80 spins with all-to-all anisotropic exchange: bounds from sums of squares

80 spins ½ in a fully symmetric state have ferromagnetic couplings along x and antiferromagnetic ones along y, in a field (80, 0, 120). On the 81 states of S = 40, with [S_x, S_y] = iS_z,
H = −2 S_x² + S_y² − 80 S_x − 120 S_z.
Bound the lowest eigenvalue E.

Bounds are rounded outwards (lower ones down, upper ones up). Gaps and percentages come from the printed numbers, unless stated otherwise.

A coherent state along the unit vector n has ⟨S_x²⟩ = 1580 n_x² + 20, so ⟨H⟩ = −3160 n_x² + 1580 n_y² − 3200 n_x − 4800 n_z − 20. At n = (√0.7696, 0, 0.48), E ≤ −7563.19. At the unrounded minimum the curvatures of ⟨H⟩/S are 212.7 and 328.3, so harmonic fluctuations would lower its −7563.206 by (√328.3 − √212.7)²/4, to −7566.330 (uncertified). With m the projection on the unrounded best n, the states m = 39 and 38 lie 270 and 537 above m = 40, and |⟨40|H|38⟩| ≈ 41.1. Mixing m ≥ 38 gives E ≤ −7566.339, m ≥ 36 gives E ≤ −7566.400 and m ≥ 32 gives E ≤ −7566.402.

Berezin–Lieb. H is an integral over coherent-state projectors, which resolve the identity, of a function found by S_x → 41 n_x and S_x² → 41·41.5 n_x² − 20.5. So E is at least that function's minimum on the sphere. The function is −3403 n_x² + 1701.5 n_y² − 3280 n_x − 4920 n_z + 20.5. Adding 5257.635 (n² − 1) and completing squares, E ≥ 20.5 − 5257.635 − 1640²/1854.635 − 2460²/5257.635 ≥ −7838.36.

Real squares. Adding 3.12 times the Casimir S_x² + S_y² + S_z² = 1640 gives H + 5116.8 = 1.12 S_x² + 4.12 S_y² + 3.12 S_z² − 80 S_x − 120 S_z. Completing each square, E ≥ −5116.8 − 40²/1.12 − 60²/3.12 ≥ −7699.22. Equality would need the sharp values S_x ≈ 35.7, S_y = 0 and S_z ≈ 19.2, against ΔS_y ΔS_z ≥ |⟨S_x⟩|/2 ≈ 17.85.

Complex squares are positive too, and bring in the commutators:
A = 1.093 S_x + 0.657 iS_y − 38.309, A†A = 1.194649 S_x² + 0.431649 S_y² − 83.743474 S_x − 0.718101 S_z + 1467.579481,
B = 3.093 S_z − 3.382 iS_y − 59.6715, B†B = 11.437924 S_y² + 9.566649 S_z² − 10.460526 S_x − 369.127899 S_z + 3560.68791225.
With 3.093 times the Casimir,
H + 5072.52 = 1.093 S_x² + 4.093 S_y² + 3.093 S_z² − 80 S_x − 120 S_z = A†A/1.093 + B†B/3.093 + r S_y² − 38.309²/1.093 − 59.6715²/3.093,
where r = 4.093 − 0.657²/1.093 − 3.382²/3.093 ≈ 7.5×10⁻⁵ > 0. So E ≥ −5072.52 − 38.309²/1.093 − 59.6715²/3.093 ≥ −7566.437.

Diagonalization gives E ≤ −7566.40208, which is about 3.20 below the best coherent state's −7563.206. Gaps are shares of that 3.20. The ground state's unrounded moments give ⟨A†A/1.093⟩ ≈ 0.029, ⟨B†B/3.093⟩ ≈ 0.0037 and ⟨r S_y²⟩ ≈ 0.0012. The harmonic estimate is too high by 2.3%. The best sums of squares of polynomials of degree d in the spin give these bounds, beside the (uncertified) moments of their dual solutions. Each row has its own certificate, which isn't printed, so d = 1 can beat the rounded squares above.
d | operators | E ≥ | gap | ⟨S_x²⟩ | ⟨S_y²⟩ | ⟨S_z²⟩ | ⟨S_x⟩ | ⟨S_z⟩ | time
1 | 4 | −7566.43442 | 1.0% | 1232.80 | 16.02 | 391.18 | 35.03 | 19.29 | 20 ms
2 | 9 | −7566.40209 | 0.00031% | 1232.82 | 16.06 | 391.12 | 35.03 | 19.29 | 60 ms
exact | – | −7566.40209 | – | 1232.82 | 16.06 | 391.12 | 35.03 | 19.29 | –

For other spins, with the linear terms multiplied by S/40, the energy, that scale and each method's gap are below. The row S = 40 uses the figures above, and the others unrounded ones.
S | E ≤ | scale | Berezin–Lieb | real squares | d = 1 | d = 2
10 | −471.56 | 0.837 | 8328% | 3928% | 4.1% | ≤0.01%
20 | −1889.75 | 1.62 | 8451% | 4080% | 2.0% | ≤0.01%
40 | −7566.40 | 3.20 | 8499% | 4151% | 1.0% | 0.00031%
80 | −30280.69 | 6.34 | 8537% | 4194% | 0.51% | ≤0.01%